BC₃²²⁺ as a butterfly: a lower bound from the local energy of a combination of Slater functions

An electron moves around these fixed nuclei, with positions (x, y, z) in bohr:
  1: charge 5 at (0, 0.279, −0.126)
  2: charge 6 at (0, −0.221, −0.126)
  3: charge 6 at (0.375, 0.029, 0.099)
  4: charge 6 at (−0.375, 0.029, 0.099)
E is the ground-state energy. In atomic units, without the constant repulsion between the nuclei, H = −∇²/2 + V, where V is the sum over the nuclei of −(charge)/(distance from the nucleus). Write Δ for ∇².
A variational calculation with many Gaussians gives E ≈ −56.64 (computed). The task is to prove a lower bound without a basis set.

Terms that are alike share a coefficient, and are written as sums:
  Σ is over all the nuclei
  Σ_A is over nucleus 1
  Σ_B is over nucleus 2
  Σ_C is over nuclei 3 and 4
  Σ_K is over the pair (1, 2), 0.50 apart
  Σ_L is over the pairs (1, 3) and (1, 4), 0.50 apart
  Σ_M is over the pairs (2, 3) and (2, 4), 0.50 apart
  Σ_T is over the triples (1, 2, 3) and (1, 2, 4)
Inside a sum, a, b and d are the electron's distances from the first, second and third nucleus. So |∇a| = 1 and Δa = 2/a, and c = ∇a·∇b is the cosine of the angle between the directions to the two nuclei. Also r² = x² + y² + z².

For a positive function P, which may have cusps but no kink across a surface, the local energy of φ = P is
  W = Hφ/φ = V − ΔP/(2P).
For any state ψ, integration by parts gives ⟨ψ|H − W|ψ⟩ = ∫|∇ψ − ψ∇φ/φ|²/2 ≥ 0, so E ≥ inf W (Barta's inequality). If P is a linear combination of fixed functions, W ≥ a given bound is one linear constraint on the coefficients for each point, so the best bound comes from linear programs, and needs no integrals. Only a few constraints are active. Adding a multiple of f to P changes W at the rate ((V − W)f − Δf/2)/P. The sum of these rates, weighted by the active constraints' Lagrange multipliers, is the rate at which the best bound starts to change, so it gives the coefficient's sign. The exception is an f that outgrows P far away, as a negative coefficient would then make P negative. Limits are for ε → 0⁺. Where W diverges, the constraint is that its leading coefficient is not negative, and the rates are those of that coefficient. The rates use the printed coefficients. Multipliers and optimized values are only computed. The multipliers add up to 1, apart from those where W diverges, and negligible ones are left out. “Proved” means that P > 0 and W ≥ the bound were verified for all configurations by interval arithmetic on boxes, with 1/r as a coordinate far away, and with each pole bounded through its coefficient. Proved bounds are rounded down, and the gaps and their percentages come from the bounds and E as printed.

Far away, W tends to −k²/2 if P falls off as exp(−kr), so the bound can only approach E if k ≤ √(−2E) ≈ 10.6. Start with equal orbitals on all the nuclei, P = Σ(exp(−9.7a)). At a nucleus, W has a pole with coefficient 9.7/P minus the charge. For one nucleus of each kind:
  nucleus 1: P ≈ 1.023, coefficient 4.482
  nucleus 2: P ≈ 1.023, coefficient 3.482
  nucleus 3: P ≈ 1.016, coefficient 3.547
No pole is negative, and E ≥ −86 is proved, which leaves a gap of 29 to the computed E. W is lowest at (0, 0.02, 0.02), 0.28 from nucleus 2, which is constraint (1).

Each new term comes from a scan of simple ones, with exponents and constants sized from the variational calculation. Every candidate in turn is added, with all the coefficients roughly optimized, and is set aside if that fails or makes them very large. One of the rest is picked by how close its bound comes to the computed E, with a penalty for a long formula. The other candidates shown are sampled afterwards, favouring those that gain, but leaving out any that beat it or nearly tie. Pairs of the candidates shown are tried too, though some may be skipped. A pair is kept only if it looks clearly better than those tried that include the term picked and have no tiny coefficient. The search also tries dropping a term that it added earlier. These tries are reported only when they are adopted.

Round 1. About 130 candidates are tried for a term βf, including these:
  f = exp(−9.7√(0.2 + r²)), Δf = (94.09r²/(0.2 + r²) + 9.7r²/((0.2 + r²)√(0.2 + r²)) − 29.1/√(0.2 + r²)) exp(−9.7√(0.2 + r²)).
  f = Σ_B(exp(−15a)), Δf = Σ_B((225 − 30/a) exp(−15a)).
  f = Σ_M((a + b)² exp(−4.85a − 4.85b)), Δf = Σ_M((4(a + b)/a − 9.7(a + b)²/a + 4(a + b)/b − 9.7(a + b)²/b + 4(1 + c) − 38.8(1 + c)(a + b) + 47.045(1 + c)(a + b)²) exp(−4.85a − 4.85b)). It outgrows P far away, so β ≥ 0.
  f = Σ_M((b² − a²) exp(−15b)), Δf = Σ_M((30a²/b − 90b − 225a² + 60ac + 225b²) exp(−15b)).
  f = r² exp(−9.7√(0.05 + r²)), Δf = (6 + 94.09r⁴/(0.05 + r²) + 9.7r⁴/((0.05 + r²)√(0.05 + r²)) − 67.9r²/√(0.05 + r²)) exp(−9.7√(0.05 + r²)). It outgrows P far away, so β ≥ 0.
  f = Σ_A(a² exp(−15a)), Δf = Σ_A((6 − 90a + 225a²) exp(−15a)).
  f = Σ_T((a + b + d) exp(−3.3a − 3.3b − 3.3d)).
With all the coefficients optimized again:
  f | rate at (1) | best β | bound
  exp(−9.7√(0.2 + r²)) | 3.7 | 37 | −66.1
  Σ_B(exp(−15a)) | −3.7 | −0.40 | −83.8
  Σ_M((a + b)² exp(−4.85a − 4.85b)) | 5.8 | 10 | −69.7
  Σ_M((b² − a²) exp(−15b)) | 0.33 | 1.6 | −84.7
  r² exp(−9.7√(0.05 + r²)) | −1.9 | no gain (meaning under about 1% of what is left to gain)
  Σ_A(a² exp(−15a)) | 0.13 | 77 | −83.1
  Σ_T((a + b + d) exp(−3.3a − 3.3b − 3.3d)) | 16 | 6.6 | −63.2
Keep Σ_T((a + b + d) exp(−3.3a − 3.3b − 3.3d)), so that P = Σ(exp(−9.7a)) + β Σ_T((a + b + d) exp(−3.3a − 3.3b − 3.3d)).
With β = 7, E ≥ −63.3 is proved, which leaves a gap of 6.7.
At the optimum, the active constraint is:
  (1) (0.001, −0.122, −0.063), 0.12 from nucleus 2: multiplier 1

Round 2. About 120 candidates are tried for a term γf, including these:
  f = Σ_M(exp(−4.85a − 4.85b)), Δf = Σ_M((−9.7/a − 9.7/b + 47.045(1 + c)) exp(−4.85a − 4.85b)).
  f = Σ_L(ab exp(−7.5a − 7.5b)), Δf = Σ_L((2a/b + 2b/a − 15a(2 + c) − 15b(2 + c) + 2c + 112.5ab(1 + c)) exp(−7.5a − 7.5b)).
  f = exp(−15√(0.2 + r²)), Δf = (225r²/(0.2 + r²) + 15r²/((0.2 + r²)√(0.2 + r²)) − 45/√(0.2 + r²)) exp(−15√(0.2 + r²)).
  f = Σ_A(a² exp(−9.7a)), Δf = Σ_A((6 − 58.2a + 94.09a²) exp(−9.7a)). It outgrows P far away, so γ ≥ 0.
With all the coefficients optimized again:
  f | rate at (1) | best γ | bound
  Σ_M(exp(−4.85a − 4.85b)) | 1.9 | 2.4 | −61.0
  Σ_L(ab exp(−7.5a − 7.5b)) | −0.022 | −22 | −62.9
  exp(−15√(0.2 + r²)) | 0.0089 | 47 | −63.0
  Σ_A(a² exp(−9.7a)) | −0.073 | no gain
Keep Σ_M(exp(−4.85a − 4.85b)), so that P = Σ(exp(−9.7a)) + β Σ_T((a + b + d) exp(−3.3a − 3.3b − 3.3d)) + γ Σ_M(exp(−4.85a − 4.85b)).
With γ = 2 and β = 7, E ≥ −61.2 is proved, which leaves a gap of 4.6.
At the optimum, the active constraints are:
  (1) (0.001, −0.133, −0.178), 0.10 from nucleus 2: multiplier 0.5
  (2) (0.24, 0.14, 0.07), 0.18 from nucleus 3: multiplier 0.5

Round 3. About 120 candidates are tried for a term δf, including these:
  f = Σ_L((a − b) exp(−9.7a)), Δf = Σ_L((2/a − 19.4(a − b)/a − 2/b + 19.4(c − 1) + 94.09(a − b)) exp(−9.7a)).
  f = Σ_M((a − b)² exp(−4.85a − 4.85b)), Δf = Σ_M((4(a − b)/a − 9.7(a − b)²/a − 4(a − b)/b − 9.7(a − b)²/b + 4(1 − c) + 47.045(1 + c)(a − b)²) exp(−4.85a − 4.85b)).
  f = Σ_K((a + b) exp(−4.85a − 4.85b)), Δf = Σ_K((2/a − 9.7(a + b)/a + 2/b − 9.7(a + b)/b − 19.4(1 + c) + 47.045(1 + c)(a + b)) exp(−4.85a − 4.85b)). It outgrows P far away, so δ ≥ 0.
  f = Σ_K((a + b)² exp(−4.85a − 4.85b)), Δf = Σ_K((4(a + b)/a − 9.7(a + b)²/a + 4(a + b)/b − 9.7(a + b)²/b + 4(1 + c) − 38.8(1 + c)(a + b) + 47.045(1 + c)(a + b)²) exp(−4.85a − 4.85b)). It outgrows P far away, so δ ≥ 0.
  f = Σ_K((a − b) exp(−9.7a)), Δf = Σ_K((2/a − 19.4(a − b)/a − 2/b + 19.4(c − 1) + 94.09(a − b)) exp(−9.7a)).
  f = Σ_B(a² exp(−30a)), Δf = Σ_B((6 − 180a + 900a²) exp(−30a)).
With all the coefficients optimized again:
  f | rates at (1), (2) | weighted sum | best δ | bound
  Σ_L((a − b) exp(−9.7a)) | 0.31, 1.5 | 0.91 | 0.47 | −60.6
  Σ_M((a − b)² exp(−4.85a − 4.85b)) | 0.40, 0.022 | 0.21 | 16 | −59.7
  Σ_K((a + b) exp(−4.85a − 4.85b)) | 0.021, −0.15 | −0.065 | no gain
  Σ_K((a + b)² exp(−4.85a − 4.85b)) | −0.40, −0.023 | −0.21 | no gain
  Σ_K((a − b) exp(−9.7a)) | 0.11, 0.55 | 0.33 | 0.87 | −60.8
  Σ_B(a² exp(−30a)) | 0.047, −0.000061 | 0.023 | 19 | −60.7
Keep Σ_M((a − b)² exp(−4.85a − 4.85b)), so that P = Σ(exp(−9.7a)) + β Σ_T((a + b + d) exp(−3.3a − 3.3b − 3.3d)) + γ Σ_M(exp(−4.85a − 4.85b)) + δ Σ_M((a − b)² exp(−4.85a − 4.85b)).
With δ = 16, γ = 2.5 and β = 13, E ≥ −59.8 is proved, which leaves a gap of 3.2.
At the optimum, the active constraints are:
  (1) (0.22, 0.06, 0.06), 0.16 from nucleus 3: multiplier 0.6
  (2) (0, 0.19, −0.08), 0.10 from nucleus 1: multiplier 0.27
  (3) (0, −0.28, −0.21), 0.10 from nucleus 2: multiplier 0.13

Round 4. So far k = 9.7. Try other values in P = Σ(exp(−ka)) + β Σ_T((a + b + d) exp(−ka/3 − kb/3 − kd/3)) + γ Σ_M(exp(−0.5ka − 0.5kb)) + δ Σ_M((a − b)² exp(−0.5ka − 0.5kb)), with k/3 rounded up to two digits, optimizing the coefficients for each:
  k = 7.6: −66.6
  k = 8.5: −62.5
  k = 9.2: −61.0
  k = 9.7: −59.7
  k = 10: −60.0
So k stays at 9.7.

Round 5. About 120 candidates are tried for a term ηf, including these:
  f = Σ_M((b² − a²) exp(−15b)).
  f = Σ_L(exp(−4.85a − 9.7b)), Δf = Σ_L((−9.7/a − 19.4/b + 23.5225(5 + 4c)) exp(−4.85a − 9.7b)).
  f = Σ_B(a exp(−9.7a)), Δf = Σ_B((2/a − 38.8 + 94.09a) exp(−9.7a)). It outgrows P far away, so η ≥ 0.
  f = Σ_L((b − a) exp(−9.7b)), Δf = Σ_L((−2/a + 2/b − 19.4(b − a)/b + 19.4(c − 1) + 94.09(b − a)) exp(−9.7b)).
  f = Σ_K(exp(−1.94a − 7.76b)), Δf = Σ_K((−3.88/a − 15.52/b + 3.7636(17 + 8c)) exp(−1.94a − 7.76b)).
  f = Σ_T(abd exp(−3.3a − 3.3b − 3.3d)).
  f = Σ_K(ab exp(−7.5a − 7.5b)), Δf = Σ_K((2a/b + 2b/a − 15a(2 + c) − 15b(2 + c) + 2c + 112.5ab(1 + c)) exp(−7.5a − 7.5b)).
With all the coefficients optimized again:
  f | rates at (1), (2), (3) | weighted sum | best η | bound
  Σ_M((b² − a²) exp(−15b)) | 1.1, 0.010, −0.0057 | 0.66 | 0.81 | −59.3
  Σ_L(exp(−4.85a − 9.7b)) | 1.0, 0.037, −0.032 | 0.61 | 0.85 | −59.5
  Σ_B(a exp(−9.7a)) | −0.13, −0.18, 0.51 | −0.060 | no gain
  Σ_L((b − a) exp(−9.7b)) | 2.4, 0.046, 0.017 | 1.5 | 0.63 | −59.2
  Σ_K(exp(−1.94a − 7.76b)) | −0.44, −0.28, 0.87 | −0.23 | −0.32 | −59.7
  Σ_T(abd exp(−3.3a − 3.3b − 3.3d)) | −0.013, −0.071, −0.037 | −0.032 | no gain
  Σ_K(ab exp(−7.5a − 7.5b)) | −0.0040, −0.010, −0.00042 | −0.0052 | −26 | −59.6
Keep Σ_L((b − a) exp(−9.7b)), so that P = Σ(exp(−9.7a)) + β Σ_T((a + b + d) exp(−3.3a − 3.3b − 3.3d)) + γ Σ_M(exp(−4.85a − 4.85b)) + δ Σ_M((a − b)² exp(−4.85a − 4.85b)) + η Σ_L((b − a) exp(−9.7b)).
With η = 0.6, δ = 14, γ = 2 and β = 12.4, E ≥ −59.3 is proved, which leaves a gap of 2.7.
At the optimum, the active constraints are:
  (1) (0, −0.086, −0.065), 0.15 from nucleus 2: multiplier 0.33
  (2) (0, 0.18, −0.07), 0.11 from nucleus 1: multiplier 0.25
  (3) (0, −0.29, −0.23), 0.12 from nucleus 2: multiplier 0.25
  (4) (0.13, −0.09, 0), 0.22 from nucleus 2: multiplier 0.16
  (5) (0.44, 0.04, 0.16), 0.090 from nucleus 3: multiplier 0.01

Round 6. About 120 candidates are tried for a term ζf, including these:
  f = Σ_K(exp(−1.94a − 7.76b)).
  f = exp(−15√(0.2 + r²)).
  f = Σ_B(a exp(−15a)), Δf = Σ_B((2/a − 60 + 225a) exp(−15a)).
  f = Σ_C(exp(−30a)), Δf = Σ_C((900 − 60/a) exp(−30a)).
  f = Σ_C(exp(−15a)), Δf = Σ_C((225 − 30/a) exp(−15a)).
With all the coefficients optimized again:
  f | rates at (1), (2), (3), (4), (5) | weighted sum | best ζ | bound
  Σ_K(exp(−1.94a − 7.76b)) | 1.4, −0.25, 0.62, −0.11, −0.26 | 0.53 | 0.46 | −59.08
  exp(−15√(0.2 + r²)) | 0.011, −0.00039, −0.0046, 0.013, −0.0048 | 0.0044 | 82 | −59.08
  Σ_B(a exp(−15a)) | 0.20, −0.046, 0.83, −0.061, −0.011 | 0.25 | 1.2 | −59.05
  Σ_C(exp(−30a)) | −0.0014, −0.0011, −0.000015, −0.046, −13 | −0.14 | no gain
  Σ_C(exp(−15a)) | −0.20, −0.20, −0.027, −0.75, 6.6 | −0.18 | no gain
Keep Σ_B(a exp(−15a)), so that P = Σ(exp(−9.7a)) + β Σ_T((a + b + d) exp(−3.3a − 3.3b − 3.3d)) + γ Σ_M(exp(−4.85a − 4.85b)) + δ Σ_M((a − b)² exp(−4.85a − 4.85b)) + η Σ_L((b − a) exp(−9.7b)) + ζ Σ_B(a exp(−15a)).
With ζ = 1.2, η = 0.5, δ = 13, γ = 1.8 and β = 13.3, E ≥ −59.2 is proved, which leaves a gap of 2.6.

Round 7. About 120 candidates are tried for a term κf, including these:
  f = Σ_B(a² exp(−9.7a)), Δf = Σ_B((6 − 58.2a + 94.09a²) exp(−9.7a)). It outgrows P far away, so κ ≥ 0.
  f = Σ_M(exp(−1.94a − 7.76b)), Δf = Σ_M((−3.88/a − 15.52/b + 3.7636(17 + 8c)) exp(−1.94a − 7.76b)).
  f = exp(−15√(0.2 + r²)).
  f = Σ_T(exp(−3.3a − 3.3b − 3.3d)).
  f = Σ_M(exp(−9.7b)/(0.5 + a)), Δf = Σ_M((−19.4/(b(0.5 + a)) + 94.09/(0.5 + a) − 2/(a(0.5 + a)²) + 19.4c/(0.5 + a)² + 2/(0.5 + a)³) exp(−9.7b)).
  f = Σ_M(exp(−9.7b)/(0.2 + a)), Δf = Σ_M((−19.4/(b(0.2 + a)) + 94.09/(0.2 + a) − 2/(a(0.2 + a)²) + 19.4c/(0.2 + a)² + 2/(0.2 + a)³) exp(−9.7b)).
  f = Σ_L(a exp(−9.7b)), Δf = Σ_L((2/a − 19.4a/b + 94.09a − 19.4c) exp(−9.7b)). It outgrows P far away, so κ ≥ 0.
With all the coefficients optimized again:
  f | best κ | bound
  Σ_B(a² exp(−9.7a)) | no gain
  Σ_M(exp(−1.94a − 7.76b)) | −0.16 | −58.99
  exp(−15√(0.2 + r²)) | 110 | −58.88
  Σ_T(exp(−3.3a − 3.3b − 3.3d)) | 1.0 | −58.63
  Σ_M(exp(−9.7b)/(0.5 + a)) | −0.095 | −59.00
  Σ_M(exp(−9.7b)/(0.2 + a)) | −0.059 | −59.00
  Σ_L(a exp(−9.7b)) | no gain
Keep Σ_T(exp(−3.3a − 3.3b − 3.3d)), so that P = Σ(exp(−9.7a)) + β Σ_T((a + b + d) exp(−3.3a − 3.3b − 3.3d)) + γ Σ_M(exp(−4.85a − 4.85b)) + δ Σ_M((a − b)² exp(−4.85a − 4.85b)) + η Σ_L((b − a) exp(−9.7b)) + ζ Σ_B(a exp(−15a)) + κ Σ_T(exp(−3.3a − 3.3b − 3.3d)).
With κ = 1, ζ = 1.4, η = 0.5, δ = 10, γ = 1.8 and β = 10.5, E ≥ −58.68 is proved, which leaves a gap of 2.0.

In all, P = Σ(exp(−9.7a)) + 10.5 Σ_T((a + b + d) exp(−3.3a − 3.3b − 3.3d)) + 1.8 Σ_M(exp(−4.85a − 4.85b)) + 10 Σ_M((a − b)² exp(−4.85a − 4.85b)) + 0.5 Σ_L((b − a) exp(−9.7b)) + 1.4 Σ_B(a exp(−15a)) + Σ_T(exp(−3.3a − 3.3b − 3.3d))
gives E ≥ −58.68. The gap is 3.6% of the binding energy, −E.